From density inequalities to an energy bound: Md¹⁶⁺

The mendelevium ion Md¹⁶⁺ has 85 electrons and a fixed nucleus, with H = Σᵢ(−½∇ᵢ² − 101/rᵢ) + W (continuum, nonrelativistic, atomic units), where W sums 1/rᵢⱼ over 3570 pairs. A state with density ρ has kinetic energy T ≥ K∫ρ^(5/3) with K = 2.235 (Lieb–Thirring, with Frank, Hundertmark, Jex and Nam's constant), and ⟨W⟩ ≥ D(ρ) − C∫ρ^(4/3) with C = 1.68 (Lieb–Oxford), where D is the Hartree energy. Use them to bound Md¹⁶⁺'s lowest energy E.

Bounds are rounded outwards (lower ones down, upper ones up). Gaps and percentages come from the printed numbers.

The Hartree–Fock determinant [Xe] 4f¹⁴ 5d¹⁰ 5f⁷ ⁸S° gives E ≤ −31954. It has T = 31955 against K∫ρ^(5/3) = 23806, and a repulsion 493 below its Hartree energy against the allowance C∫ρ^(4/3) = 1080 (ρ spherically averaged). So Lieb–Thirring gives away 8149, or 26% of T, and Lieb–Oxford 587.

Without W, Lieb–Thirring gives E ≥ −1.471 × 101² × 85^(1/3) ≥ −65978, where the exact shells give −101²(2/2 + 8/8 + 18/18 + 32/32 + 25/50) ≥ −45905. To keep W, use D(ρ) ≥ ∫Vρ − D(σ), which drops D(ρ − σ) ≥ 0. Here σ is a sum of Gaussians of charges q and radii a, with the potential V = Σq erf(r/a)/r. Then E ≥ 85μ − D(σ) + ∫min[Kρ^(5/3) − Cρ^(4/3) − (101/r − V + μ)ρ], minimized over ρ at each point. With (q, a) = (1.8, 0.0079), (9.8, 0.038), (29.4, 0.12), (43.6, 0.36) and μ = −17, E ≥ −48256. That is still 2351 below the bare shells.

Instead, apply Lieb–Thirring only to a share ε of T, just to tame the concave term, and keep the rest exact. As f(ρ) = εKρ^(5/3) − Cρ^(4/3) ≥ −C²ρ/(4εK), that costs about εT + 85C²/(4εK) = 31955ε + 26.8/ε, which suggests ε ≈ 0.029. The full bound is best at ε = 0.028, which leaves 85 electrons in h = −0.486∇² − 101/r + V − C²/(0.112K), a shift of about 11.3. Then (q, a) = (1.2, 0.0084), (4.9, 0.032), (13.8, 0.085), (33.3, 0.22), (31.7, 0.59) gives D(σ) ≤ 11531.95 (the unrounded sum of self-energies near 68.4, 299, 894, 2011, 679 and cross terms near 201, 219, 205, 72.7, 840, 828, 297, 2199, 828, 1892) and, per electron, the lower bounds 1s² −4595.05, 2s² −825.05, 2p⁶ −800.08, 3s² −228.81, 3p⁶ −216.62, 3d¹⁰ −194.08, 4s² −75.83, 4p⁶ −70.11, 4d¹⁰ −59.46, 4f¹⁴ −44.61, 5s² −33.22, 5p⁶ −30.87, 5d¹⁰ −26.67, 5f⁷ −21.52, so E ≥ −21799.28 − 11531.95 ≥ −33332.

A better line under f is a tangent to its convex envelope g, taken at the local value of σ: f(ρ) ≥ g(σ) + g′(σ)(ρ − σ). For ε = 0.041, g = f above ρ = (C/(2εK))³ = 770, where the determinant has about 22 electrons. Now h = −0.4795∇² − 101/r + V + g′(σ), with (q, a) = (0.16, 0.0044), (1.2, 0.01), (5.2, 0.035), (13.7, 0.087), (32.7, 0.22), (31.9, 0.57). The tables give its terms at a few radii (adding V's parts as rounded), and then its filled levels beside the unscreened ones.

r | σ | V | g′(σ)
0.01 | 106000 | 16 + 101 + 163 + 177 + 168 + 63 = 688 | 236
0.03 | 14400 | 5 + 40 + 134 + 171 + 167 + 63 = 580 | 35.9
0.1 | 1480 | 2 + 12 + 52 + 123 + 157 + 63 = 409 | −5.69
0.3 | 109 | 0.5 + 4.0 + 17.3 + 45.7 + 103.1 + 57.8 = 228.4 | −7.70
1 | 1.42 | 0.2 + 1.2 + 5.2 + 13.7 + 32.7 + 31.5 = 84.5 | −7.70

subshell | electrons | −101²/(1.918n²) | determinant's orbital energy | level ≥
1s | 2 | −5319 | −4521 | −4442.47
2s | 2 | −1330 | −815 | −804.23
2p | 6 | −1330 | −791 | −782.76
3s | 2 | −591 | −223 | −222.58
3p | 6 | −591 | −211 | −211.67
3d | 10 | −591 | −188 | −190.84
4s | 2 | −332 | −68.8 | −71.28
4p | 6 | −332 | −62.9 | −65.92
4d | 10 | −332 | −52.0 | −55.70
4f | 14 | −332 | −36.7 | −41.29
5s | 2 | −213 | −24.2 | −29.27
5p | 6 | −213 | −21.6 | −27.04
5d | 10 | −213 | −17.1 | −22.98
5f | 7 | −213 | −11.7 | −17.95

With D(σ) ≤ 11638.47 (the unrounded sum of self-energies near 2.32, 57.4, 308, 861, 1939, 712 and cross terms near 19.8, 26.6, 28.4, 26.8, 10.1, 193, 212, 201, 75.8, 857, 861, 328, 2137, 855, 1926) and ∫[σg′(σ) − g(σ)] ≤ 367.27, E ≥ −21062.91 − 11638.47 − 367.27 ≥ −33069. Other shares, with σ refitted, give:

ε | constant shift: E ≥ | tangent: E ≥ | gain
0.01 | −34468 | −34458 | 10
0.02 | −33450 | −33366 | 84
0.08 | −34538 | −33271 | 1267
0.2 | −39467 | −34328 | 5139

Evaluating each step in the determinant splits the gap (uncertified):

step | constant, ε = 0.028 | tangent, ε = 0.041
Lieb–Oxford | 587 | 587
Lieb–Thirring on εT | 228 | 334
replacing f by a line | 545 | 181
D(ρ − σ) | 2 | 2
the rest (orbital relaxation, mesh and rounding) | 16 | 11

The pointwise, constant and tangent bounds miss the determinant by 51%, 4.3% and 3.5% of its energy. In the last, Lieb–Oxford causes 53% of the gap. The bound −33069 closes 92% of the bare shells' gap. Onsager's smearing, which needs no share of T, gives the best bound, E ≥ −32430. The pointwise, constant and tangent bounds took 0.4, 1 and 6 seconds, but the constant one started from the σ of Onsager's bound, which took 5.